Li₃Be¹²⁺ as a chain of two pairs, lowest π state: a lower bound from the local energy of a combination of Slater functions

An electron moves around these fixed nuclei, with positions (x, y, z) in bohr:
  1: charge 4 at (0, 0, −2.61)
  2: charge 3 at (0, 0, −0.61)
  3: charge 3 at (0, 0, 2.39)
  4: charge 3 at (0, 0, 4.39)
E is the lowest level that is odd in x. In atomic units, without the constant repulsion between the nuclei, H = −∇²/2 + V, where V is the sum over the nuclei of −(charge)/(distance from the nucleus). The lowest such state is χ = x times a positive function, as it has no nodes beyond those that its symmetry forces. Since ∇²χ = 0, ∇²(χf) = χΔf, where Δf = ∇²f + 2∇χ·∇f/χ.
A variational calculation with many Gaussians gives E ≈ −4.659 (computed). The task is to prove a lower bound without a basis set.

Terms that are alike share a coefficient, and are written as sums:
  Σ is over all the nuclei
  Σ_A is over nucleus 1
  Σ_B is over nucleus 2
  Σ_K is over the pair (1, 2), 2.0 apart
  Σ_L is over the pair (3, 4), 2.0 apart
  Σ_M is over the pair (2, 3), 3.0 apart
Inside a sum, a is the electron's distance from the first nucleus and b from the second. So |∇a| = 1 and Δa = 4/a, and c = ∇a·∇b is the cosine of the angle between the directions to the two nuclei. Also r² = x² + y² + z².

For a positive function P, which may have cusps but no kink across a surface, the local energy of φ = χP is
  W = Hφ/φ = V − ΔP/(2P).
For any state ψ of this symmetry, integration by parts gives ⟨ψ|H − W|ψ⟩ = ∫|∇ψ − ψ∇φ/φ|²/2 ≥ 0, so E ≥ inf W (Barta's inequality). If P is a linear combination of fixed functions, W ≥ a given bound is one linear constraint on the coefficients for each point, so the best bound comes from linear programs, and needs no integrals. Only a few constraints are active. Adding a multiple of f to P changes W at the rate ((V − W)f − Δf/2)/P. The sum of these rates, weighted by the active constraints' Lagrange multipliers, is the rate at which the best bound starts to change, so it gives the coefficient's sign. The exception is an f that outgrows P far away, as a negative coefficient would then make P negative. Limits are for ε → 0⁺. Where W diverges, the constraint is that its leading coefficient is not negative, and the rates are those of that coefficient. The rates use the printed coefficients. Multipliers and optimized values are only computed. The multipliers add up to 1, apart from those where W diverges, and negligible ones are left out. “Proved” means that P > 0 and W ≥ the bound were verified for all configurations by interval arithmetic on boxes, with 1/r as a coordinate far away, and with each pole bounded through its coefficient. Proved bounds are rounded down, and the gaps and their percentages come from the bounds and E as printed.

Far away, W tends to −k²/2 if P falls off as exp(−kr), so the bound can only approach E if k ≤ √(−2E) ≈ 3.05. Start with equal orbitals on all the nuclei, P = Σ(exp(−2.7a)). At a nucleus, W has a pole with coefficient 5.4/P minus the charge. For one nucleus of each kind:
  nucleus 1: P ≈ 1.005, coefficient 1.373
  nucleus 2: P ≈ 1.005, coefficient 2.373
  nucleus 3: P ≈ 1.005, coefficient 2.373
  nucleus 4: P ≈ 1.005, coefficient 2.373
No pole is negative, and E ≥ −6.51 is proved, which leaves a gap of 1.9 to the computed E. W is lowest at (0, 0, −1.6), 0.99 from nucleus 2, which is constraint (1).

Each new term comes from a scan of simple ones, with exponents and constants sized from the variational calculation. Every candidate in turn is added, with all the coefficients roughly optimized, and is set aside if that fails or makes them very large. One of the rest is picked by how close its bound comes to the computed E, with a penalty for a long formula. The other candidates shown are sampled afterwards, favouring those that gain, but leaving out any that beat it or nearly tie. Pairs of the candidates shown are tried too, though some may be skipped. A pair is kept only if it looks clearly better than those tried that include the term picked and have no tiny coefficient. The search also tries dropping a term that it added earlier. These tries are reported only when they are adopted.

Round 1. About 120 candidates are tried for a term βf, including these:
  f = Σ_K(exp(−2.7a − 1.35b)), Δf = Σ_K((−10.8/a − 5.4/b + 1.8225(5 + 4c)) exp(−2.7a − 1.35b)).
  f = Σ_L(exp(−2.7b)/(3 + a)), Δf = Σ_L((−10.8/(b(3 + a)) + 7.29/(3 + a) − 4/(a(3 + a)²) + 5.4c/(3 + a)² + 2/(3 + a)³) exp(−2.7b)).
  f = Σ_K((a − b)² exp(−1.35a − 1.35b)), Δf = Σ_K((8(a − b)/a − 5.4(a − b)²/a − 8(a − b)/b − 5.4(a − b)²/b + 4(1 − c) + 3.645(1 + c)(a − b)²) exp(−1.35a − 1.35b)).
  f = Σ_L(exp(−2.7b)/(1 + a)), Δf = Σ_L((−10.8/(b(1 + a)) + 7.29/(1 + a) − 4/(a(1 + a)²) + 5.4c/(1 + a)² + 2/(1 + a)³) exp(−2.7b)).
With all the coefficients optimized again:
  f | best β | bound
  Σ_K(exp(−2.7a − 1.35b)) | 0.70 | −6.06
  Σ_L(exp(−2.7b)/(3 + a)) | no gain (meaning under about 1% of what is left to gain)
  Σ_K((a − b)² exp(−1.35a − 1.35b)) | −1.8 | −5.98
  Σ_L(exp(−2.7b)/(1 + a)) | no gain
Keep Σ_K((a − b)² exp(−1.35a − 1.35b)), so that P = Σ(exp(−2.7a)) + β Σ_K((a − b)² exp(−1.35a − 1.35b)).
With β = −1.8, E ≥ −5.99 is proved, which leaves a gap of 1.3.

Round 2. About 120 candidates are tried for a term γf, including these:
  f = Σ_L((a − b)² exp(−1.35a − 1.35b)), Δf = Σ_L((8(a − b)/a − 5.4(a − b)²/a − 8(a − b)/b − 5.4(a − b)²/b + 4(1 − c) + 3.645(1 + c)(a − b)²) exp(−1.35a − 1.35b)).
  f = Σ_M(exp(−2.7a)/(1 + b)), Δf = Σ_M((−10.8/(a(1 + b)) + 7.29/(1 + b) − 4/(b(1 + b)²) + 5.4c/(1 + b)² + 2/(1 + b)³) exp(−2.7a)).
  f = Σ_L(exp(−1.35a − 1.35b)/(a + b)), Δf = Σ_L((−5.4/(a(a + b)) − 5.4/(b(a + b)) + 3.645(1 + c)/(a + b) − 4/(a(a + b)²) − 4/(b(a + b)²) + 5.4(1 + c)/(a + b)² + 4(1 + c)/(a + b)³) exp(−1.35a − 1.35b)).
  f = Σ_K((a² − b²) exp(−4a)), Δf = Σ_K((−32a + 16b²/a + 16a² − 16b² + 16bc) exp(−4a)).
  f = Σ_L(ab exp(−1.35a − 1.35b)), Δf = Σ_L((4a/b + 4b/a − 2.7a(3 + c) − 2.7b(3 + c) + 2c + 3.645ab(1 + c)) exp(−1.35a − 1.35b)). It outgrows P far away, so γ ≥ 0.
  f = Σ_M((a − b)² exp(−1.35a − 1.35b)), Δf = Σ_M((8(a − b)/a − 5.4(a − b)²/a − 8(a − b)/b − 5.4(a − b)²/b + 4(1 − c) + 3.645(1 + c)(a − b)²) exp(−1.35a − 1.35b)).
With all the coefficients optimized again:
  f | best γ | bound
  Σ_L((a − b)² exp(−1.35a − 1.35b)) | −2.2 | −5.82
  Σ_M(exp(−2.7a)/(1 + b)) | 4.7 | −5.70
  Σ_L(exp(−1.35a − 1.35b)/(a + b)) | no gain
  Σ_K((a² − b²) exp(−4a)) | no gain
  Σ_L(ab exp(−1.35a − 1.35b)) | 3.8 | −5.94
  Σ_M((a − b)² exp(−1.35a − 1.35b)) | −0.90 | −5.59
Keep Σ_M((a − b)² exp(−1.35a − 1.35b)), so that P = Σ(exp(−2.7a)) + β Σ_K((a − b)² exp(−1.35a − 1.35b)) + γ Σ_M((a − b)² exp(−1.35a − 1.35b)).
With γ = −0.9 and β = −0.4, E ≥ −5.6 is proved, which leaves a gap of 0.94.
At the optimum, the active constraints are:
  (1) (0, 0, 3.4), 0.99 from nucleus 4: multiplier 0.79
  (2) (1.6, 0, −0.2), 1.7 from nucleus 2: multiplier 0.18
  (3) (0.2, 0, −1.7), 0.93 from nucleus 1: multiplier 0.03

Round 3. About 120 candidates are tried for a term δf, including these:
  f = Σ_L((a − b)² exp(−1.35a − 1.35b)).
  f = Σ_M(exp(−2a − 2b)), Δf = Σ_M((−8/a − 8/b + 8 + 8c) exp(−2a − 2b)).
  f = Σ_B(a² exp(−2.7a)), Δf = Σ_B((10 − 21.6a + 7.29a²) exp(−2.7a)). It outgrows P far away, so δ ≥ 0.
  f = Σ_L((a² − b²) exp(−4a)), Δf = Σ_L((−32a + 16b²/a + 16a² − 16b² + 16bc) exp(−4a)).
With all the coefficients optimized again:
  f | rates at (1), (2), (3) | weighted sum | best δ | bound
  Σ_L((a − b)² exp(−1.35a − 1.35b)) | −2.1, −0.011, −0.00017 | −1.7 | −1.1 | −5.45
  Σ_M(exp(−2a − 2b)) | −0.0017, −0.0072, −0.0015 | −0.0027 | no gain
  Σ_B(a² exp(−2.7a)) | −0.0079, 7.4, −0.30 | 1.3 | 0.18 | −5.54
  Σ_L((a² − b²) exp(−4a)) | 2.2, 0.034, 0.00010 | 1.7 | 0.12 | −5.46
Keep Σ_L((a − b)² exp(−1.35a − 1.35b)), so that P = Σ(exp(−2.7a)) + β Σ_K((a − b)² exp(−1.35a − 1.35b)) + γ Σ_M((a − b)² exp(−1.35a − 1.35b)) + δ Σ_L((a − b)² exp(−1.35a − 1.35b)).
With δ = −1, γ = −0.3 and β = −0.6, E ≥ −5.46 is proved, which leaves a gap of 0.80.

Round 4. So far k = 2.7. Try other values in P = Σ(exp(−ka)) + β Σ_K((a − b)² exp(−0.5ka − 0.5kb)) + γ Σ_M((a − b)² exp(−0.5ka − 0.5kb)) + δ Σ_L((a − b)² exp(−0.5ka − 0.5kb)), optimizing the coefficients for each:
  k = 2.1: −5.48
  k = 2.4: −5.26
  k = 2.6: −5.30
  k = 2.7: −5.45
  k = 2.8: −5.61
  k = 3: −6.00
Keep k = 2.4, so that P = Σ(exp(−2.4a)) + β Σ_K((a − b)² exp(−1.2a − 1.2b)) + γ Σ_M((a − b)² exp(−1.2a − 1.2b)) + δ Σ_L((a − b)² exp(−1.2a − 1.2b)).
With δ = −0.9, γ = −0.68 and β = −0.7, E ≥ −5.27 is proved, which leaves a gap of 0.61.
At the optimum, the active constraints are:
  (1) (0, 0, −2.01), 0.60 from nucleus 1: multiplier 0.81
  (2) (1.3, 0, −0.2), 1.4 from nucleus 2: multiplier 0.19

Round 5. About 110 candidates are tried for a term ηf, including these:
  f = Σ_M((a² − b²) exp(−4a)), Δf = Σ_M((−32a + 16b²/a + 16a² − 16b² + 16bc) exp(−4a)).
  f = Σ_K((b − a) exp(−2.4b)), Δf = Σ_K((−4/a + 4/b − 14.4 + 9.6a/b − 5.76a + 5.76b + 4.8c) exp(−2.4b)).
  f = Σ_K((a − b) exp(−2.4a)), Δf = Σ_K((4/a − 4/b − 14.4 + 9.6b/a + 5.76a − 5.76b + 4.8c) exp(−2.4a)).
  f = Σ_L((a − b) exp(−2.4a)), Δf = Σ_L((4/a − 4/b − 14.4 + 9.6b/a + 5.76a − 5.76b + 4.8c) exp(−2.4a)).
With all the coefficients optimized again:
  f | rates at (1), (2) | weighted sum | best η | bound
  Σ_M((a² − b²) exp(−4a)) | 1.6, 4.5 | 2.2 | 0.029 | −5.20
  Σ_K((b − a) exp(−2.4b)) | 0.52, −1.6 | 0.12 | 0.089 | −5.25
  Σ_K((a − b) exp(−2.4a)) | 2.7, −0.014 | 2.2 | 0.20 | −5.02
  Σ_L((a − b) exp(−2.4a)) | 0.0015, 0.10 | 0.020 | no gain
Keep Σ_K((a − b) exp(−2.4a)), so that P = Σ(exp(−2.4a)) + β Σ_K((a − b)² exp(−1.2a − 1.2b)) + γ Σ_M((a − b)² exp(−1.2a − 1.2b)) + δ Σ_L((a − b)² exp(−1.2a − 1.2b)) + η Σ_K((a − b) exp(−2.4a)).
With η = 0.19, δ = −0.9, γ = −0.3 and β = −0.5, E ≥ −5.03 is proved, which leaves a gap of 0.37.

Round 6. About 110 candidates are tried for a term ζf, including these:
  f = exp(−2.4√(3 + r²)), Δf = (5.76r²/(3 + r²) + 2.4r²/((3 + r²)√(3 + r²)) − 12/√(3 + r²)) exp(−2.4√(3 + r²)).
  f = Σ_B(a² exp(−2.4a)), Δf = Σ_B((10 − 19.2a + 5.76a²) exp(−2.4a)). It outgrows P far away, so ζ ≥ 0.
  f = Σ_K(a² exp(−2.4b)), Δf = Σ_K((10 − 9.6a²/b + 5.76a² − 9.6ac) exp(−2.4b)). It outgrows P far away, so ζ ≥ 0.
  f = Σ_L((a + b)² exp(−1.2a − 1.2b)), Δf = Σ_L((8(a + b)/a − 4.8(a + b)²/a + 8(a + b)/b − 4.8(a + b)²/b + 4(1 + c) − 9.6(1 + c)(a + b) + 2.88(1 + c)(a + b)²) exp(−1.2a − 1.2b)). It outgrows P far away, so ζ ≥ 0.
  f = Σ_A(a² exp(−2.4a)), Δf = Σ_A((10 − 19.2a + 5.76a²) exp(−2.4a)). It outgrows P far away, so ζ ≥ 0.
  f = Σ_K(exp(−2.4a)/(3 + b)), Δf = Σ_K((−9.6/(a(3 + b)) + 5.76/(3 + b) − 4/(b(3 + b)²) + 4.8c/(3 + b)² + 2/(3 + b)³) exp(−2.4a)).
  f = Σ_M(exp(−1.2a − 1.2b)/(a + b)), Δf = Σ_M((−4.8/(a(a + b)) − 4.8/(b(a + b)) + 2.88(1 + c)/(a + b) − 4/(a(a + b)²) − 4/(b(a + b)²) + 4.8(1 + c)/(a + b)² + 4(1 + c)/(a + b)³) exp(−1.2a − 1.2b)).
With all the coefficients optimized again:
  f | best ζ | bound
  exp(−2.4√(3 + r²)) | 0.83 | −4.95
  Σ_B(a² exp(−2.4a)) | 0.084 | −4.92
  Σ_K(a² exp(−2.4b)) | 0.0083 | −4.97
  Σ_L((a + b)² exp(−1.2a − 1.2b)) | 0.042 | −5.01
  Σ_A(a² exp(−2.4a)) | no gain
  Σ_K(exp(−2.4a)/(3 + b)) | −0.58 | −5.01
  Σ_M(exp(−1.2a − 1.2b)/(a + b)) | 1.7 | −4.97
Keep Σ_B(a² exp(−2.4a)), so that P = Σ(exp(−2.4a)) + β Σ_K((a − b)² exp(−1.2a − 1.2b)) + γ Σ_M((a − b)² exp(−1.2a − 1.2b)) + δ Σ_L((a − b)² exp(−1.2a − 1.2b)) + η Σ_K((a − b) exp(−2.4a)) + ζ Σ_B(a² exp(−2.4a)).
With ζ = 0.08, η = 0.189, δ = −0.3, γ = −0.5 and β = −0.54, E ≥ −4.93 is proved, which leaves a gap of 0.27.

So far, P = Σ(exp(−2.4a)) − 0.54 Σ_K((a − b)² exp(−1.2a − 1.2b)) − 0.5 Σ_M((a − b)² exp(−1.2a − 1.2b)) − 0.3 Σ_L((a − b)² exp(−1.2a − 1.2b)) + 0.189 Σ_K((a − b) exp(−2.4a)) + 0.08 Σ_B(a² exp(−2.4a))
gives E ≥ −4.93. The gap is 5.8% of the binding energy, −E.

The search went further. Those steps are left out, as each gained little or was not proved, but they did lead to a better bound. The best one proved is E ≥ −4.9, which leaves a gap of 0.24, and comes from
  P = Σ(exp(−2.4a)) − 0.6 Σ_K((a − b)² exp(−1.2a − 1.2b)) − 0.4 Σ_M((a − b)² exp(−1.2a − 1.2b)) − 0.3 Σ_L((a − b)² exp(−1.2a − 1.2b)) + 0.17 Σ_K((a − b) exp(−2.4a)) + 0.04 Σ_B(a² exp(−2.4a)) − 0.36 Σ_B(exp(−2.4a)/(1 + a)).